A lower bound from overlapping impurity models for m-terphenyl in the Hubbard model

The molecule is C₁₈H₁₄, with the SMILES c1ccc(-c2cccc(-c3ccccc3)c2)cc1. Its 18 carbons, numbered in that order, have one π orbital each, and the 20 bonds are 1–2–…–15, 17–18, 1–18, 4–17, 5–16, 9–16 and 10–15. The Hamiltonian is H = −Σ tᵢⱼhᵢⱼ + U Σ nᵢ↑nᵢ↓, where hᵢⱼ = Σσ (c†ᵢσ cⱼσ + h.c.) hops along a bond. The hopping tᵢⱼ is 0.9 on 4–5 and 9–10, and 1 on the other bonds, with U = 1.5.

We bound E₀, the lowest energy of this finite lattice model with 18 π electrons, by writing H as small impurity models plus free electrons.

Bounds are rounded outwards (lower ones down, upper ones up). Gaps and their percentages come from the printed numbers.

The Hückel levels are ±2.311, ±2.106, ±1.857, ±1.378, ±1.184, ±1 (twice), ±0.787 and ±0.689, so 18 free electrons close a shell below a gap of 1.378. The best determinant found gives −17.874 and a matrix-product state of bond dimension 320 gives E₀ ≤ −18.536. The difference, 0.662, serves as the correlation energy.

Let P be the spin-summed density matrix of free electrons at a temperature τ. For τ = 0.3, the best of seven tried for single atoms, the chemical potential is 0.00 and the occupations, each rounded from its full value, are over 1.99 (×3), 1.98, 1.96, 1.93 (×2), 1.86, 1.82, 0.18, 0.14, 0.07 (×2), 0.04, 0.02 and under 0.01 (×3). In P, atom i is tied to just one other orbital, its bath fᵢ ∝ Σ Pᵢⱼcⱼ over j ≠ i. Since 1.5n↑n↓ = 0.75(n − 1)² + 0.75(n − 1), we take from H, for each atom, the two-orbital piece 0.75(nᵢ − 1)² − vΣσ(c†ᵢσfᵢσ + h.c.), with fᵢ normalized. What remains has no interaction, and the lowest energies of all the parts add up to a lower bound, although the fᵢ overlap. A piece's lowest energy is 0.375 − √(0.140625 + 4v²). Below, fᵢ is row i of 100P, rounded and without its smallest entries, for the first of the equivalent atoms; v is tuned; and the slack is the piece's mean in the symmetry-averaged trial state less its bound.

atoms | fᵢ ∝ | v | energy ≥ | slack
1, 13 | 64c₂ + 64c₁₈ − 26c₄ + 7c₆ + 7c₁₆ − 4c₈ | 0.36 | −0.4369 | 0.039
2, 12, 14, 18 | 65c₃ + 64c₁ − 28c₁₇ − 5c₅ | 0.58 | −0.8442 | 0.020
3, 11, 15, 17 | 65c₂ + 59c₄ − 28c₁₈ − 11c₁₆ − 10c₆ + 6c₈ | 0.43 | −0.5633 | 0.029
4, 10 | 59c₃ + 59c₁₇ + 37c₅ − 26c₁ − 5c₇ − 4c₉ | 0.43 | −0.5633 | 0.038
5, 9 | 60c₁₆ + 58c₆ + 37c₄ − 25c₈ − 5c₂ − 5c₁₈ − 4c₁₀ | 0.47 | −0.6371 | 0.034
6, 8 | 65c₇ + 58c₅ − 25c₉ − 10c₃ − 10c₁₇ + 7c₁ + 6c₁₁ + 6c₁₅ − 4c₁₃ | 0.31 | −0.3496 | 0.049
7 | 65c₆ + 65c₈ − 26c₁₆ − 5c₄ − 5c₁₀ | 0.59 | −0.8632 | 0.020
16 | 60c₅ + 60c₉ − 26c₇ − 11c₃ − 11c₁₁ − 11c₁₅ − 11c₁₇ + 7c₁ + 7c₁₃ | 0.38 | −0.4725 | 0.035

The 18 pieces add up to at least −10.9395. H's one-body matrix less theirs has eigenvalues e = ±1.4017, ±1.1383, ±0.8845, ±0.4682, ±0.2679, ±0.0079 (twice), ±0.0023 and ±0.0002, and the remainder is Σ e(n − 1) over those orbitals. With 18 electrons Σ e(n − 1) is at least −8.358, so E₀ ≥ −8.358 − 10.9395 = −19.2975. The 18 pieces' slacks add up to 0.571, which is 75% of the 0.7615 between this and the upper bound. The pieces take so much hopping that the gap at the Fermi level shrinks from 1.378 to almost nothing in the remainder.

With P unrounded, τ sets how far the baths reach. A piece can also be a bond with its baths (orthogonalized to it and each other), any one-body terms and tuned shares of U. Each bound is found and verified in about 0.3 s for atoms and 1.1 s for bonds, and gaps are shares of the correlation energy.

τ | neighbours' share of Σ Pᵢⱼ², i ≠ j | E₀ ≥ from 18 atoms | gap | E₀ ≥ from 20 bonds | gap
0.1 | 87% | −19.385 | 128% | −18.825 | 44%
0.2 | 88% | −19.345 | 122% | −18.815 | 42%
0.3 | 90% | −19.284 | 113% | −18.803 | 40%
0.5 | 95% | −19.299 | 115% | −18.797 | 39%
0.7 | 97% | −19.468 | 141% | −18.802 | 40%
1 | 99% | −19.763 | 185% | −18.881 | 52%
2 | 99.9% | −20.181 | 248% | −19.029 | 74%

At τ = 0.5, the 26 connected triples with their baths (up to six orbitals, 64 s) give E₀ ≥ −18.630, a gap of 14%. Without baths, the bounds and gaps are −24.625 (920%) for atoms, −22.964 (669%) for bonds, −20.584 (309%) for triples and −19.351 (123%) for connected sets of four. At best, −18.630 ≤ E₀ ≤ −18.536. At other U, the best of those temperatures give:

U | best determinant | E₀ ≤ | τ | E₀ ≥ from atoms | gap | τ | E₀ ≥ from bonds | gap
0.5 | −22.374 | −22.447 | 0.2 | −22.549 | 140% | 0.1 | −22.480 | 45%
1 | −20.124 | −20.417 | 0.3 | −20.784 | 125% | 0.2 | −20.543 | 43%
2 | −15.624 | −16.807 | 0.5 | −17.934 | 95% | 0.7 | −17.181 | 32%
4 | −9.139 | −11.458 | 1 | −13.832 | 102% | 1 | −12.168 | 31%
8 | −4.812 | −6.403 | 2 | −8.891 | 156% | 2 | −7.097 | 44%